Local energies of the spin-1 Ising comb with a field along x

Each cell n ∈ ℤ has spins aₙ and bₙ of length 1 (ħ = 1), and

H = Σₙ [−aᶻₙaᶻₙ₊₁ − 0.5 aᶻₙbᶻₙ − aˣₙ − bˣₙ].

Bound the ground-state energy per cell, e, by Barta's inequality with Jastrow functions.

Bounds are rounded outwards (lower ones down, upper ones and ⟨H⟩ up), but a fraction's decimal after ≈ is rounded to the nearest. Gaps come from the printed bounds.

No off-diagonal element in the z basis is positive. The ground state is then nonnegative, so for any ψ > 0, e is an average of the local energy Hψ/ψ per cell over configurations, and at least its minimum. For spins of length s and z component m, put ψ = φ Π √binomial(2s, s + m). A step from m to m ± 1 then contributes s ∓ m in place of a square root. A pattern lists the sites in the order a₁, b₁, a₂, … and repeats. In patterns, +, 0 and − are m = 1, 0 and −1.

For φ = 1 the local energy is −3.5 on ++, −3 on +0, −2.5 on +−, −2 on 0+ and −3.25 on +++0, and a search of all patterns finds nothing lower than −3.5.

For φ = Πₙ u^((aᶻₙ)²) v^((bᶻₙ)²), lowering aᶻₙ multiplies φ by u^(−2aᶻₙ + 1); lowering bᶻₙ, by v^(−2bᶻₙ + 1) (with the values before the move).

pattern | local energy | at u = 5/3, v = 5/4
++ | −1.5 − u⁻¹ − v⁻¹ | −2.9000
+0 | −1 − u⁻¹ − v | −2.8500
+− | −0.5 − u⁻¹ − v⁻¹ | −1.9000
0+ | −v⁻¹ − u | −2.4667
00 | −v − u | −2.9167
+++0 | −1.25 − u⁻¹ − 0.5(v⁻¹ + v) | −2.8750

Each piece of the local energy depends on at most three consecutive spins, so a configuration is a path through overlapping words, and the lowest is a cycle. The table shows a few, including the lowest from a search of them all, the pattern 00, so e ≥ −35/12 ≈ −2.9167.

For φ = Πₙ u^((aᶻₙ)²) v^(aᶻₙbᶻₙ) w^(aᶻₙaᶻₙ₊₁) t^(bᶻₙaᶻₙ₊₁), lowering aᶻₙ multiplies φ by u^(−2aᶻₙ + 1) v^(−bᶻₙ) w^(−aᶻₙ₋₁ − aᶻₙ₊₁) t^(−bᶻₙ₋₁); lowering bᶻₙ, by v^(−aᶻₙ) t^(−aᶻₙ₊₁).

pattern | local energy | at u = 7/5, v = 6/5, w = 7/5, t = 7/6
++ | −1.5 − u⁻¹v⁻¹w⁻²t⁻¹ − v⁻¹t⁻¹ | −2.4746
+0 | −1 − u⁻¹w⁻² − 0.5(v⁻¹t⁻¹ + vt) | −2.4216
+− | −0.5 − u⁻¹vw⁻²t − vt | −2.4102
0+ | −1 − 0.5(uv⁻¹t⁻¹ + uvt) | −2.4800
+++0 | −1.25 − 0.5(u⁻¹v⁻¹w⁻² + u⁻¹w⁻²t⁻¹) − 0.75v⁻¹t⁻¹ − 0.25vt | −2.4437
++0+ | −0.25 − 0.5(u⁻¹v⁻¹t⁻¹ + v⁻¹ + t⁻¹) − 0.25(uv⁻¹w⁻²t⁻¹ + uvw²t) | −2.4383
++0++− | −1/3 − (1/3)(u⁻¹v⁻¹w⁻¹t + u⁻¹vw⁻¹t⁻¹ + v⁻¹ + t⁻¹ + vt) − (1/6)(uv⁻¹w⁻²t⁻¹ + uvw²t) | −2.4291
++0+0− | −0.5 − (1/3)(u⁻¹v⁻¹t + v⁻¹ + t) − (1/6)(uv⁻¹w⁻¹t⁻¹ + uv⁻¹wt + uvw⁻¹t⁻¹ + uvwt) | −2.4636

With words of five spins, the search finds no cycle below the pattern 0+, so e ≥ −2.48.

A matrix-product state of bond dimension 16 gives e ≤ −2.349. Each row below optimizes one factor for every product of z components of its type and of even degree. Distances count places in the order above. The factors printed above were simplified, so a row of the same type can do better. A gap is the distance to −2.349 as a fraction of |e| ≈ 2.349.

products | factors | e ≥ | gap | some lowest patterns | ⟨H⟩ in ψ | time
one site | 2 | −2.899 | 23% | ++, +0, 00 | −1.864 | 0.01 s
pairs, distance ≤ 1 | 4 | −2.681 | 14% | ++, +0, +− | −1.938 | 0.01 s
pairs, distance ≤ 2 | 6 | −2.438 | 3.8% | +0, +++0, ++0+ | −2.213 | 0.02 s
pairs, distance ≤ 3 | 8 | −2.435 | 3.7% | +0, −0, +++0 | −2.223 | 0.06 s
pairs, distance ≤ 4 | 10 | −2.419 | 3.0% | +++0, −0−−, ++++0+ | not computed | 0.4 s
degree ≤ 4, distance ≤ 1 | 6 | −2.675 | 14% | ++, +0, +− | −1.935 | 0.02 s
degree ≤ 4, distance ≤ 2 | 16 | −2.394 | 1.9% | ++, +0, 0+ | −2.254 | 0.09 s

So local energies and that state give −2.394 ≤ e ≤ −2.349. The lower bound comes from the optimized factors of the row “degree ≤ 4, distance ≤ 2”, by a separate certificate that is not printed. For comparison, locally translation-invariant density matrices on four spins give e ≥ −2.386 (0.05 s), a gap of 0.037, which is 1.2 times narrower than the 0.045 of local energies. Altogether, with those density matrices, −2.386 ≤ e ≤ −2.349.